Carrying a lower bound's operators from one geometry to the next: 5 electrons in 4 orbitals of OF at 1.45 Å

OF, with its nuclei 1.45 Å apart along z. We keep 5 electrons in 4 localized ROHF/cc-pVTZ orbitals of the doublet, and freeze the other 12. Filled in the mean field: 1 = px(O), 2 = σ(O–F). Half filled: 3 = py(O). Empty: 4 = σ*(O–F).

Let a_p and b_p remove an up and a down electron from orbital p, and E_pq = a_p†a_q + b_p†b_q. Then H = Σ h_pq E_pq + ½ Σ (pq|rs) (E_pq E_rs − δ_qr E_ps) is defined by these rounded integrals, with h_pq = h_qp and (pq|rs) = (qp|rs) = (rs|pq). Any others are set to zero. That can drop small repulsion integrals, apart from their mean field, which we add to h. With that and the rounding, this H is only a model of the active space. Energies are in millihartree.
h11 = −3228, h22 = −3319, h33 = −3233, h44 = −2792, h24 = −436
(11|11) = 820, (11|22) = 540, (11|33) = 740, (11|44) = 610, (22|22) = 783, (22|33) = 549, (22|44) = 706, (33|33) = 825, (33|44) = 620, (44|44) = 711
(12|12) = 22, (13|13) = 41, (14|14) = 31, (23|23) = 19, (24|24) = 240, (34|34) = 32
(11|24) = 184, (22|24) = −71, (33|24) = 176, (44|24) = 8
(12|14) = 24, (23|34) = 23

E₀ is the lowest energy of this finite-basis H for 5 electrons with total spin 1/2. ⟨H⟩ is linear in the moments γ_pq = ⟨E_pq⟩ and Γ(pq|rs) = ⟨E_pq E_rs⟩ − δ_qr γ_ps, the spin-free one- and two-electron reduced density matrices (RDMs). As H is real, we can take the state to be real, with γ_pq = γ_qp and Γ(pq|rs) = Γ(rs|pq) = Γ(qp|sr). Minimizing ⟨H⟩ over all values of the moments that meet a chosen set of necessary conditions is a semidefinite program, and gives a lower bound (the variational 2-RDM method, or bootstrap).

Our operators are the excitations E_pq, the triplet excitations M_pq = √6 b_p†a_q, the singlet pairs S_pq = b_q a_p + b_p a_q, the triplet pairs T_pq = √6 a_q a_p, the hole pairs S† and T†, and c_p = √2 a_p and c†. The square roots only clear fractions. Averaging a state over all directions of its spin leaves γ and Γ unchanged, so we always do so, for trial states too. Then γ and Γ determine the averages of our operators' products. Normal ordering gives
⟨E_pq†E_rs⟩ = δ_pr γ_qs + Γ(qp|rs)
⟨M_pq†M_rs⟩ = 3δ_pr γ_qs − Γ(qp|rs) − 2Γ(qs|rp)
⟨S_pq†S_rs⟩ = Γ(pr|qs) + Γ(ps|qr)
⟨T_pq†T_rs⟩ = Γ(pr|qs) − Γ(ps|qr)
For holes, add 2δ_pq w_rs + 2δ_rs w_pq − δ_ps w_rq − δ_rq w_ps to each Γ(pq|rs), where w = δ − γ.

The N-representability conditions that we impose are:
- Sum rules, two for the number of electrons and one for the total spin: Σ γ_pp = 5, Σ_r Γ(pq|rr) = 4γ_pq and Σ Γ(pq|qp) = −4.
- Box bounds: 0 ≤ γ_pp ≤ 2, 0 ≤ Γ(pp|qq) ≤ 4, and any other γ is within ±1 and Γ within ±2.
- ⟨A†A⟩ ≥ 0 for each single operator A above.
- The square O†O has ⟨O†O⟩ ≥ 0 for every real combination O of the operators in a chosen basis, so that their moment matrix ⟨A†B⟩ is positive semidefinite. It has a block for each type of operator, and the constant 1 counts as type E. Complete blocks give the P (S, T), Q (S†, T†) and G (E, M) conditions.

This H is small enough to diagonalize, so we do that first. To make a trial state, we take the main kets of the exact lowest state, and optimize and round their amplitudes. This trial state, which we don't normalize, gives an upper bound. In its kets, pq creates the singlet pair a_p†b_q† + a_q†b_p†, pp creates a_p†b_p†, and a lone p creates a_p†.
ψ = 100|11 22 3⟩ − 17|11 44 3⟩ − 4|11 23 4⟩ − 3|22 44 3⟩
Its energy is U ≈ −10133.800, and its correlation energy, counted from the determinant of its most occupied natural orbitals, is 45. The orbitals hold 2.00, 1.94, 1.00 and 0.06 electrons. By the gap we mean U minus the lower bound, and by a gain or loss a rise or fall of the lower bound. We also solve with complete blocks beforehand, and use that bound and E₀ to judge our progress and decide when to stop.

We start with an empty basis. The bound is then −12928.

At each step we look for single operators or small groups that would rule out the current minimizer, and shortlist them, mainly by cheap estimates that use ψ. We try each candidate by solving again, and keep the one that raises the bound most per operator. Those that we show or work through are picked afterwards: the winner, and a sample that favours large gains and violations. Choices are made before rounding, and ties or very near ties are broken arbitrarily. Gains, losses and computed bounds follow from the rounded gaps, so a very small gain or loss shows as zero. Moments, matrix entries, weights and other diagnostics are each rounded from unrounded values, so they can disagree in the last digits, or show as zero when small. Numbers are computed in floating point unless they are called proved. Proved bounds are rounded outwards, and the windows between them come from the printed numbers, as do percentages. By the minimizer we mean the optimal moments, taken near their analytic centre if they aren't unique.

The dual solution is a certificate: it writes ⟨H⟩ as the bound plus nonnegative terms, such as weighted squares. A term's slack is its value in ψ, so the slacks add up to the gap and show where the bound, or ψ, falls short. In a tight certificate, an operator's square can therefore have a large weight only if the operator nearly annihilates ψ. A certificate's split into squares isn't unique, so squares that we quote in different places can come from different splits.

Step 1. The gap is 2794. We try 22 candidates, and show 12.
(a) The minimizer has Γ(22|24) = 2 (0.04 in ψ; coefficient −142 in ⟨H⟩, counting every term with this moment), γ22 = 2, γ24 = 0, γ44 = 0, Γ(22|22) = 2, Γ(22|44) = 0 and Γ(24|42) = 0. For O = S22† − S24†,
⟨O†O⟩ = [4 − 4γ22 + 2Γ(22|22)] + [2 − γ22 − γ44 + Γ(22|44) + Γ(24|42)] − 2[2Γ(22|24) − 2γ24] = 0.00 + 0.00 − 8.00 = −8.00, against 0.09 in ψ.
Adding S22† and S24† would constrain Γ(22|24), whose box-bound term has slack 706. They gain 960.
(b) The minimizer has Γ(24|44) = 2 (−0.01 in ψ; coefficient 16 in ⟨H⟩) and Γ(44|44) = 0. For O = M24 + 0.7 M22 + 0.7 M44,
⟨O†O⟩ = [3γ44 − 2Γ(22|44) − Γ(24|42)] + 0.49[3γ22 − 3Γ(22|22)] + 0.49[3γ44 − 3Γ(44|44)] + 1.4[3γ24 − 3Γ(22|24)] − 4.2Γ(24|44) − 0.98[Γ(22|44) + 2Γ(24|42)] = 0.00 + 0.00 + 0.00 − 8.40 − 8.40 + 0.00 = −16.80, against 0.2 in ψ.
Adding M22, M24 and M44 would constrain Γ(22|24) and Γ(24|44), whose box-bound terms have slack 706 + 405 = 1111. They gain 1514.
(c) The minimizer has Γ(12|14) = −2 (0.00 in ψ; coefficient 48 in ⟨H⟩), γ11 = 2, Γ(11|22) = 4, Γ(11|44) = 0, Γ(12|21) = −2 and Γ(14|41) = 0. For O = M14 − M21,
⟨O†O⟩ = [3γ44 − 2Γ(11|44) − Γ(14|41)] + [3γ11 − 2Γ(11|22) − Γ(12|21)] + 6Γ(12|14) = 0.00 + 0.00 − 12.00 = −12.00, against 0.2 in ψ.
Adding M14 and M21 would constrain Γ(12|14), whose box-bound term has slack 96. They gain 96. The new minimizer satisfies this square mainly by moving Γ(12|14) from −2 to 0.
Gains from other candidates: E24, E42 and E44 → 796; M11 and M24 → 144; M11, M42 and M44 → 510; M12 and M14 → 319; M22 and M24 → 960; M23 and M34 → 92; M24, M33 and M44 → 540; S22, S24 and S44 → 1354; S12† and S14† → 192.
We keep M22, M24 and M44. Since M24 puts an electron into the nearly full σ(O–F), it nearly annihilates ψ, and its square averages to only 0.17 there. The new certificate has M24 in the square of M24 + 0.59 M22 + 0.4 M44, with weight 135.

In tables, O combines the new operators, and perhaps some already in the basis, so that its square has a negative average at the minimizer.

Steps 2 to 8, showing only what we keep:
step | gap | add | O | ⟨O†O⟩ | in ψ | gain
2 | 1280 | M42 | M24 − M42 | −8.0 | 4.0 | 357
3 | 923 | S11†, S22†, S33†, S44† | S11† + S33† + 0.8 S22† + 0.8 S44† | −35 | 1.6 | 435
4 | 488 | S24† | S11† + S24† | −8.0 | 0.01 | 266
5 | 222.1 | M11 | M11 − M24 | −12 | 0.2 | 111.9
6 | 110.2 | M33 | M24 − 0.8 M33 | −7.5 | 1.9 | 74.4
7 | 35.8 | M12, M14 | M12 − M14 | −5.9 | 0.01 | 29.6
8 | 6.22 | S22, S33, S44 | S44 + 0.9 S33 + 0.1 S22 | −0.69 | 0.022 | 2.99

With 16 operators added, the gap is 3.23. We stop here, and accept this gap against the 2.071 that complete blocks would leave. We try removing each operator in turn, and drop M22, which adds little. The gap is then 3.27.

The sum-of-squares certificate for the conditions that we chose, rounded to rational numbers and verified in exact arithmetic, proves E₀ ≥ −10137.08. These are some of its main squares:
weight | operator | slack
441 | S24† − 0.27 S22† − 0.03 S44† + 0.03 S11† + … | 0.09
186 | M24 + 0.28 M44 − 0.17 M42 − 0.07 M33 + … | 0.99
20 | S44 + 0.26 S33 + 0.17 S22 | 0.07
19 | S22† + 0.17 S44† | 0.001
Since S24† puts an electron into the nearly full σ(O–F), it nearly annihilates ψ, and its square averages to only 0.0015 there.
To see why M24 and M42 go together, note that M24|11 44 3⟩ = −M42|11 22 3⟩. These kets have amplitudes −17 and 100 in ψ, so they cancel in M24 − 0.17 M42. Its square averages to 0.0048 in ψ, against 0.17 for M24 alone.
Note that S44|11 44 3⟩ = S22|11 22 3⟩. These kets have amplitudes −17 and 100 in ψ, so they cancel in S44 + 0.17 S22. Its square averages to 0.0036 in ψ, against 0.12 for S44 alone.

With the trial state, we have proved −10137.08 ≤ E₀ ≤ −10133.80, a window of 3.28, or 7.3% of ψ's correlation energy. Our earlier diagonalization gave E₀ ≈ −10134.05, so the lower bound is off by 3.03 and the upper by 0.25.

The next geometry: 5 electrons in 4 orbitals of OF at 1.95 Å. We number each geometry's orbitals to match the last as well as we can, by their names, integrals and mean-field density, and carry each operator over by those numbers. H now has these integrals:
h11 = −3103, h22 = −2523, h33 = −3136, h44 = −2641, h24 = −534
(11|11) = 825, (11|22) = 445, (11|33) = 755, (11|44) = 571, (22|22) = 603, (22|33) = 450, (22|44) = 572, (33|33) = 855, (33|44) = 579, (44|44) = 618
(12|12) = 15, (13|13) = 42, (14|14) = 27, (23|23) = 15, (24|24) = 253, (34|34) = 28
(11|24) = 214, (22|24) = −84, (33|24) = 218, (44|24) = 29
(12|14) = 20, (23|34) = 20

As before, we first diagonalize H, solve with complete blocks, and make a trial state:
ψ = 20|11 22 3⟩ − 9|11 44 3⟩ − 4|11 23 4⟩
Its energy is U ≈ −8977.904, and its correlation energy, counted from the determinant of its most occupied natural orbitals, is 127. The orbitals hold 2.00, 1.62, 1.00 and 0.38 electrons.

With the same 15 operators, the bound is −9214.4 and the gap is 236.5. This is what removing some of them would lose, for the last H and for this one:
operator | loss before | loss now
M12 | 29.1 | 0.2
M24 | 423 | 201
M33 | 88.5 | 97
M42 | 24.73 | 38.4
S33 | 1.90 | 0.1
S33† | 186.0 | 167
S44† | 91.1 | 143

Step 1. The gap is 236.5. We try 22 candidates.
Terms with most slack, taking at most one from each block: the square of S44† + 0.08 S11† + 0.07 S24† + 0.06 S33† + … with weight 53 has 160; the square of M24 + 0.85 M44 − 0.67 M11 − 0.62 M33 + … with weight 16 has 53.
As a check, we then solve for each operator not yet in block M, with these gains: M13 → 0.0; M21 → 0.2; M22 → 68.8; M23 → 0.0; M31 → 0.0; M32 → 0.0; M34 → 0.0; M41 → 0.1; M43 → 0.0.
And for each not yet in block S: S11 → 0.2; S12 → 0.0; S13 → 0.0; S14 → 0.0; S23 → 0.0; S24 → 208.7; S34 → 0.0.
The best of these is also the best of our candidates. We keep S24, which takes a singlet pair from σ(O–F) and σ*(O–F). The new certificate has S24 in the square of S24 − 0.64 S44 − 0.45 S22 + …, with weight 74, and its cross terms with S24 supply −133 of the coefficient −168 of Γ(22|24) in ⟨H⟩.

If a square averages to −v at the minimizer, forcing it up to zero should raise the bound by about kv²/2, where k is its stiffness. A new operator often gains more than that, since it allows other squares too. One extra solve gives the stiffness of every square: 1/k = gᵀ(∇²Φ)⁻¹g, where g is the gradient of that average with respect to the independent moments, and Φ = −μ Σ log det is the interior-point solver's barrier, summed over the blocks and scalar inequalities, at the central path's point with μ = gap/200. These estimates can be a poor guide, so we leave them out at steps where box bounds account for much of the gap, and out of a step's table, or its set of worked examples, if that has an estimate far above the gap.

Step 2. The gap is 27.81. We try 21 candidates, and show 8.
Slack in each block or other part of the certificate, leaving out any that rounds to zero: single operators 6.1, M 17.0, S 0.9, S† 3.8.
Terms with most slack: the square of M24 − 0.5 M11 − 0.44 M33 + 0.25 M44 + … with weight 27 has 17; the square of S22† − 0.73 S24† + 0.56 S11† + 0.54 S44† + … with weight 43 has 3.8.
add | lowest eigenvector of the enlarged matrix | eigenvalue −v | eigenvector's square in ψ | k | kv²/2 | gain
E11, E24, E42 | 0.6 E11 − 0.6 E24 − 0.5 E42 | −1.9 | 1.5 | 2.7 | 4.9 | 3.21
E12, E14 | 0.8 E14 + 0.6 E12 | −1.2 | 0 | 14 | 10 | 4.21
M22 | 0.7 M33 + 0.6 M22 − 0.3 M24 + 0.2 M44 + … | −0.43 | 1.1 | 4.7 | 0.43 | 2.73
M32, M34 | 0.7 M32 − 0.7 M34 | −2.8 | 1.0 | 2.6 | 10 | 4.02
S23†, S34† | 0.7 S34† + 0.7 S23† | −0.78 | 0.20 | 30 | 9.1 | 9.01
T12, T14 | 0.7 T14 − 0.7 T12 | −1.6 | 2.6 | 1.4 | 1.8 | 1.07
T12†, T14† | 0.8 T12† − 0.6 T14† | −1.8 | 0 | 6.4 | 10 | 5.01
T23†, T34† | 0.7 T23† − 0.7 T34† | −2.3 | 1.7 | 1.5 | 4.0 | 2.00
We keep S23† and S34†. The new certificate has S34† in the square of S34† + 0.85 S23†, with weight 9.4, and its cross terms with S34† supply 16 of the coefficient 40 of Γ(23|34) in ⟨H⟩.

Step 3. The gap is 18.80. We try 8 candidates, and show 6.
Slack by part: single operators 3.4, M 9.4, S 0.2, S† 5.8.
(a) The minimizer has Γ(23|32) = −0.40 (−0.72 in ψ; coefficient 15 in ⟨H⟩) and Γ(33|33) = 0.54 (0.00 in ψ). For A = M22, B = M33 and C = M24,
⟨A†A⟩ = 3γ22 − 3Γ(22|22) = 0.51
⟨A†B⟩ = −Γ(22|33) − 2Γ(23|32) = −1.18, ⟨B†B⟩ = 3γ33 − 3Γ(33|33) = 2.18
⟨A†C⟩ = 3γ24 − 3Γ(22|24) = −0.19, ⟨B†C⟩ = −2Γ(23|34) − Γ(24|33) = 1.11, ⟨C†C⟩ = 3γ44 − 2Γ(22|44) − Γ(24|42) = 1.39
So O = A + 0.7B − 0.3C has ⟨O†O⟩ = −0.30, against 1.3 in ψ.
Adding M22 would give the enlarged matrix the lowest eigenvalue −0.24, whose eigenvector's square has stiffness 27, which suggests a gain of 0.78. It gains 1.14.
(b) The minimizer has Γ(12|41) = −0.58 (−0.09 in ψ; coefficient 40 in ⟨H⟩) and Γ(11|22) = 2.49 (3.24 in ψ). For A = S12† and B = S14†,
⟨A†A⟩ = 2 − γ11 − γ22 + Γ(11|22) + Γ(12|21) = 0
⟨A†B⟩ = −γ24 + Γ(11|24) + Γ(12|41) = −0.42, ⟨B†B⟩ = 2 − γ11 − γ44 + Γ(11|44) + Γ(14|41) = 0.15
So O = A + 0.8B has ⟨O†O⟩ = −0.58, against 0 in ψ.
Adding S12† and S14† would give eigenvalue −0.35 and stiffness 110, so we expect 6.7. They gain 4.27, though neither helps alone.
(c) The minimizer has Γ(12|41) = −0.58 (−0.09 in ψ; coefficient 40 in ⟨H⟩), γ22 = 1.52, γ24 = 0.12, γ44 = 0.61, Γ(12|21) = −1.36 and Γ(14|41) = −0.61. For O = E14 + 0.8 E12,
⟨O†O⟩ = [γ44 + Γ(14|41)] + 0.64[γ22 + Γ(12|21)] + 1.6[γ24 + Γ(12|41)] = 0.00 + 0.10 − 0.74 = −0.64, against 0 in ψ.
Adding E12 and E14 would give eigenvalue −0.39 and stiffness 13, so we expect 1.0. They gain 1.37.
Gains from other candidates: E14 and E41 → 0.02; E21 and E41 → 0.01; T23† and T34† → 0.02.
We keep S12† and S14†.

With 5 operators added, the gap is 14.53. We stop here, and accept this gap against the 6.95 that complete blocks would leave. We try removing each operator in turn, and drop M12 and M14, which add little. The gap is then 14.66.

The sum-of-squares certificate for the conditions that we chose, rounded to rational numbers and verified in exact arithmetic, proves E₀ ≥ −8992.57. These are some of its main squares:
weight | operator | slack
230 | S24† − 0.5 S22† − 0.14 S44† + 0.06 S33† + … | 0.1
57 | S24 − 0.86 S44 − 0.47 S22 − 0.07 S33 | 0.1
40 | S22† + 0.5 S44† + 0.22 S33† + 0.22 S11† | 0.3
10 | M24 − 0.85 M11 + 0.5 M44 − 0.33 M42 + … | 2.2
Note that S24†|11 23 4⟩ = 0.5 S22†|11 44 3⟩. These kets have amplitudes −4 and −9 in ψ, so they cancel in S24† − 0.22 S22†. Its square averages to less than 0.00001 in ψ, against 0.031 for S24† alone.

With the trial state, we have proved −8992.57 ≤ E₀ ≤ −8977.90, a window of 14.67, or 12% of ψ's correlation energy. Our earlier diagonalization gave E₀ ≈ −8978.62, so the lower bound is off by 13.95 and the upper by 0.72.

The next geometry: 5 electrons in 4 orbitals of OF at 2.70 Å. H now has these integrals:
h11 = −3013, h22 = −2115, h33 = −3047, h44 = −2493, h24 = −616
(11|11) = 829, (11|22) = 381, (11|33) = 759, (11|44) = 541, (22|22) = 524, (22|33) = 385, (22|44) = 496, (33|33) = 861, (33|44) = 549, (44|44) = 555
(12|12) = 13, (13|13) = 42, (14|14) = 26, (23|23) = 14, (24|24) = 279, (34|34) = 27
(11|24) = 246, (22|24) = −98, (33|24) = 251, (44|24) = 48
(12|14) = 19, (23|34) = 19

As before, we first diagonalize H, solve with complete blocks, and make a trial state:
ψ = 20|12 44 3⟩ − 17|14 22 3⟩ + 10|13 44 2⟩ − 9|13 22 4⟩
Its energy is U ≈ −8466.377. The orbitals hold 1.00, 1.42, 1.00 and 1.58 electrons.

With the same 18 operators, the bound is −8496.20 and the gap is 29.82. This is what removing some of them would lose, for the last H and for this one:
operator | loss before | loss now
M24 | 11.73 | 6.2
M33 | 1.03 | 0.9
S22 | 86.3 | 186.4
S24 | 189.8 | 285
S44 | 105.7 | 79.0
S24† | 873 | 970
S34† | 19.6 | 24.3

Step 1. The gap is 29.82. We try 19 candidates, and show 6.
Terms with most slack: the square of M11 − 0.69 M24 − 0.59 M42 + 0.29 M33 + … with weight 5.5 has 11; the square of T13† with weight 4.8 has 10.
add | eigenvector | −v | in ψ | k | kv²/2 | gain
E11, E42 | 0.8 E42 − 0.6 E11 | −0.53 | 0.15 | 18 | 2.5 | 2.09
E12, E14 | 0.7 E12 + 0.7 E14 | −1.4 | 1.0 | 16 | 16 | 7.02
E21, E41 | 0.7 E21 + 0.7 E41 | −1.5 | 0.01 | 16 | 18 | 6.94
M23, M43 | 0.7 M23 − 0.7 M43 | −2.3 | 0.47 | 5.5 | 15 | 7.27
M32, M34 | 0.7 M32 − 0.7 M34 | −3.0 | 0.48 | 4.9 | 22 | 8.44
T12†, T14† | 0.7 T12† − 0.7 T14† | −1.5 | 0.52 | 8.4 | 9.5 | 5.74
We keep M32 and M34.

Step 2. The gap is 21.38. We try 9 candidates, and show 6.
Slack by part: single operators 8.3, M 10.8, S 0.8, S† 1.5.
(a) The minimizer has γ11 = 1.52 (1.00 in ψ) and γ24 = 0.24 (0.49 in ψ; coefficient −1232 in ⟨H⟩). For A = T12† and B = T14†,
⟨A†A⟩ = 6 − 3γ11 − 3γ22 + Γ(11|22) − Γ(12|21) = 0
⟨A†B⟩ = −3γ24 + Γ(11|24) − Γ(12|41) = 0.41, ⟨B†B⟩ = 6 − 3γ11 − 3γ44 + Γ(11|44) − Γ(14|41) = 0.62
So O = A − 0.5B has ⟨O†O⟩ = −0.26, against 0.61 in ψ.
Adding T12† and T14† would give eigenvalue −0.21 and stiffness 11, so we expect 0.24. They gain 0.26.
(b) The minimizer has Γ(11|11) = 1.04 (0.00 in ψ) and Γ(13|31) = −0.52 (−1.00 in ψ; coefficient 42 in ⟨H⟩). For A = M11, B = M22, C = M24 and D = M33,
⟨A†A⟩ = 3γ11 − 3Γ(11|11) = 1.44
⟨A†B⟩ = −Γ(11|22) − 2Γ(12|21) = −1.44, ⟨B†B⟩ = 3γ22 − 3Γ(22|22) = 2.21
⟨A†C⟩ = −Γ(11|24) − 2Γ(12|41) = 1.07, ⟨B†C⟩ = 3γ24 − 3Γ(22|24) = −0.03, ⟨C†C⟩ = 3γ44 − 2Γ(22|44) − Γ(24|42) = 2.29
⟨A†D⟩ = −Γ(11|33) − 2Γ(13|31) = 0, ⟨B†D⟩ = −Γ(22|33) − 2Γ(23|32) = −1.27, ⟨C†D⟩ = −2Γ(23|34) − Γ(24|33) = 1.07, ⟨D†D⟩ = 3γ33 − 3Γ(33|33) = 3
So O = A + 0.8B − 0.6C + 0.5D has ⟨O†O⟩ = −0.79, against 1.9 in ψ.
Adding M22 would give eigenvalue −0.53 and stiffness 37, so we expect 5.2. It gains 4.20.
Gains from other candidates: E22 and E33 → 0.91; E22, E33 and E44 → 7.52; E23 and E43 → 0.25; E33, E42 and E44 → 1.07.
We keep M22, which flips the spin in σ(O–F). The new certificate has M22 in the square of M11 + 0.61 M33 + 0.58 M22 − 0.54 M24 + …, with weight 5.5.

Step 3. The gap is 17.18. We try 8 candidates, and show 7.
Terms with most slack: the square of M11 + 0.61 M33 + 0.58 M22 − 0.54 M24 + … with weight 5.5 has 11.4.
(a) The minimizer has Γ(22|44) = 0.81 (2.00 in ψ), γ22 = 1.22, γ33 = 1, γ44 = 1.17, Γ(22|22) = 0.62, Γ(22|33) = 1.55, Γ(33|33) = 0, Γ(33|44) = 1.24 and Γ(44|44) = 0.56. For O = E33 − 0.6 E22 − 0.4 E44,
⟨O†O⟩ = [γ33 + Γ(33|33)] + 0.36[γ22 + Γ(22|22)] + 0.16[γ44 + Γ(44|44)] − 1.2Γ(22|33) − 0.8Γ(33|44) + 0.48Γ(22|44) = 1.00 + 0.66 + 0.28 − 1.86 − 0.99 + 0.39 = −0.52, against 0.24 in ψ.
Adding E22, E33 and E44 would give eigenvalue −0.35 and stiffness 130, so we expect 8.0. They gain 5.00.
(b) The minimizer has Γ(22|44) = 0.81 (2.00 in ψ) and Γ(11|22) = 1.92 (1.42 in ψ). For A = E33, B = E22, C = E44 and D = E11,
⟨A†A⟩ = γ33 + Γ(33|33) = 1
⟨A†B⟩ = Γ(22|33) = 1.55, ⟨B†B⟩ = γ22 + Γ(22|22) = 1.84
⟨A†C⟩ = Γ(33|44) = 1.24, ⟨B†C⟩ = Γ(22|44) = 0.81, ⟨C†C⟩ = γ44 + Γ(44|44) = 1.73
⟨A†D⟩ = Γ(11|33) = 1.21, ⟨B†D⟩ = Γ(11|22) = 1.92, ⟨C†D⟩ = Γ(11|44) = 2.08, ⟨D†D⟩ = γ11 + Γ(11|11) = 2.81
So O = A − 0.9B − 0.8C + 0.6D has ⟨O†O⟩ = −1.6, against 0.89 in ψ.
Adding E11, E22, E33 and E44 would give eigenvalue −0.58 and stiffness 130, so we expect 22, except that a gain can't exceed the gap. They gain 6.95.
Gains from other candidates: E22, E24 and E33 → 0.28; E22 and E33 → 0.15; E23 and E43 → 0.11; M12 and M14 → 0.66; T12† and T14† → 0.02.
We keep E11, E22, E33 and E44. The sum E22 + E44 counts the electrons in σ(O–F) and σ*(O–F) together, and that number fluctuates much less than its parts: its variance is 0 in ψ, against 0.24 for E44 alone. The new certificate has E44 in the square of E33 − 0.58 E22 − 0.55 E44 + 0.29 E11, with weight 11.

Step 4. The gap is 10.23. We try 9 candidates, and show 6.
Slack by part: E 1.6, M 7.5, S 0.5, S† 0.6.
Terms with most slack: the square of M11 + 0.77 M22 − 0.65 M24 + 0.14 M44 + … with weight 2.4 has 4.2; the square of E33 − 0.58 E22 − 0.55 E44 + 0.29 E11 with weight 11 has 1.6.
add | eigenvector | −v | in ψ | k | kv²/2 | gain
E24 | 0.6 E33 + 0.6 E24 − 0.4 E11 − 0.2 E22 + … | −0.55 | 0.10 | 57 | 8.6 | 5.75
E24, E42 | 0.6 E33 + 0.5 E24 + 0.5 E42 − 0.4 E11 + … | −1.0 | 0.07 | 27 | 14 | 8.86
E42 | 0.7 E33 + 0.6 E42 − 0.4 E11 − 0.2 E44 + … | −0.50 | 0.062 | 40 | 5.0 | 4.53
T12, T14 | 0.7 T12 − 0.7 T14 | −0.16 | 0.54 | 11 | 0.14 | 0.11
T12†, T14† | 0.7 T12† − 0.7 T14† | −1.1 | 0.53 | 15 | 9.1 | 3.59
T23†, T34† | 0.8 T23† − 0.6 T34† | −0.67 | 0.020 | 15 | 3.4 | 2.49
We keep E24, which moves an electron from σ*(O–F) to σ(O–F). The new certificate has E24 in the square of E33 − 0.83 E22 + 0.68 E24 − 0.59 E44 + …, with weight 12.

Step 5. The gap is 4.48. We try 4 candidates, and show 3.
Slack by part: single operators 0.04, E 2.71, M 0.54, S 0.56, S† 0.63.
Terms with most slack: the square of E33 − 0.84 E22 + 0.67 E24 − 0.59 E44 + … with weight 12 has 2.7; the square of S24 − 0.55 S22 − 0.47 S44 + … with weight 79 has 0.6; the square of M22 + 0.64 M11 − 0.56 M24 + 0.28 M42 + … with weight 0.71 has 0.5.
add | eigenvector | −v | in ψ | k | kv²/2 | gain
E42 | 0.5 E24 + 0.5 E42 + 0.5 E33 − 0.5 E11 + … | −0.29 | 0.014 | 17 | 0.71 | 3.11
T12†, T14† | 0.7 T12† − 0.7 T14† | −0.19 | 0.53 | 8.3 | 0.15 | 0.12
T23†, T34† | 0.8 T23† − 0.5 T34† | −0.31 | 0.051 | 4.9 | 0.24 | 0.19
We keep E42, which moves an electron from σ(O–F) to σ*(O–F). Note that E42|14 22 3⟩ = −0.5 E44|12 44 3⟩. These kets have amplitudes −17 and 20 in ψ, so they cancel in E42 − 0.42 E44. Its square averages to 0.075 in ψ, against 0.42 for E42 alone. The new certificate has E42 in the square of E24 + 0.82 E42 − 0.79 E22 − 0.43 E44 + …, with weight 95, and its cross terms with E42 supply 156 of the coefficient 279 of Γ(24|24) in ⟨H⟩.

With 9 operators added, the gap is 1.368. We stop here, and accept this gap against the 1.268 that complete blocks would leave. We try removing each operator in turn, and drop M32, M34, S22, S24, S33 and S44, which add little. The gap is then 1.368.

The sum-of-squares certificate for the conditions that we chose, rounded to rational numbers and verified in exact arithmetic, proves E₀ ≥ −8467.746. These are some of its main squares:
weight | operator | slack
95 | E24 + 0.82 E42 − 0.79 E22 + 0.47 E33 + … | 0.39
25 | S34† + 0.76 S23† | 0.26
23 | S14† + 0.81 S12† | 0.01
1.7 | M22 − 0.96 M24 − 0.62 M44 + 0.51 M42 + … | 0.66

With the trial state, we have proved −8467.746 ≤ E₀ ≤ −8466.377, a window of 1.369. Our earlier diagonalization gave E₀ ≈ −8466.625, so the lower bound is off by 1.121 and the upper by 0.248.

Here is a summary, with the gap that each H has if we give it the final basis, or complete blocks:
distance in Å | gap at first | added | dropped | kept | gap then | with the final basis | with complete blocks
1.45 | 2794 | 16 | 1 | 15 | 3.27 | 4.70 | 2.071
1.95 | 236.5 | 5 | 2 | 18 | 14.66 | 9.00 | 6.95
2.7 | 29.82 | 9 | 6 | 21 | 1.368 | 1.368 | 1.268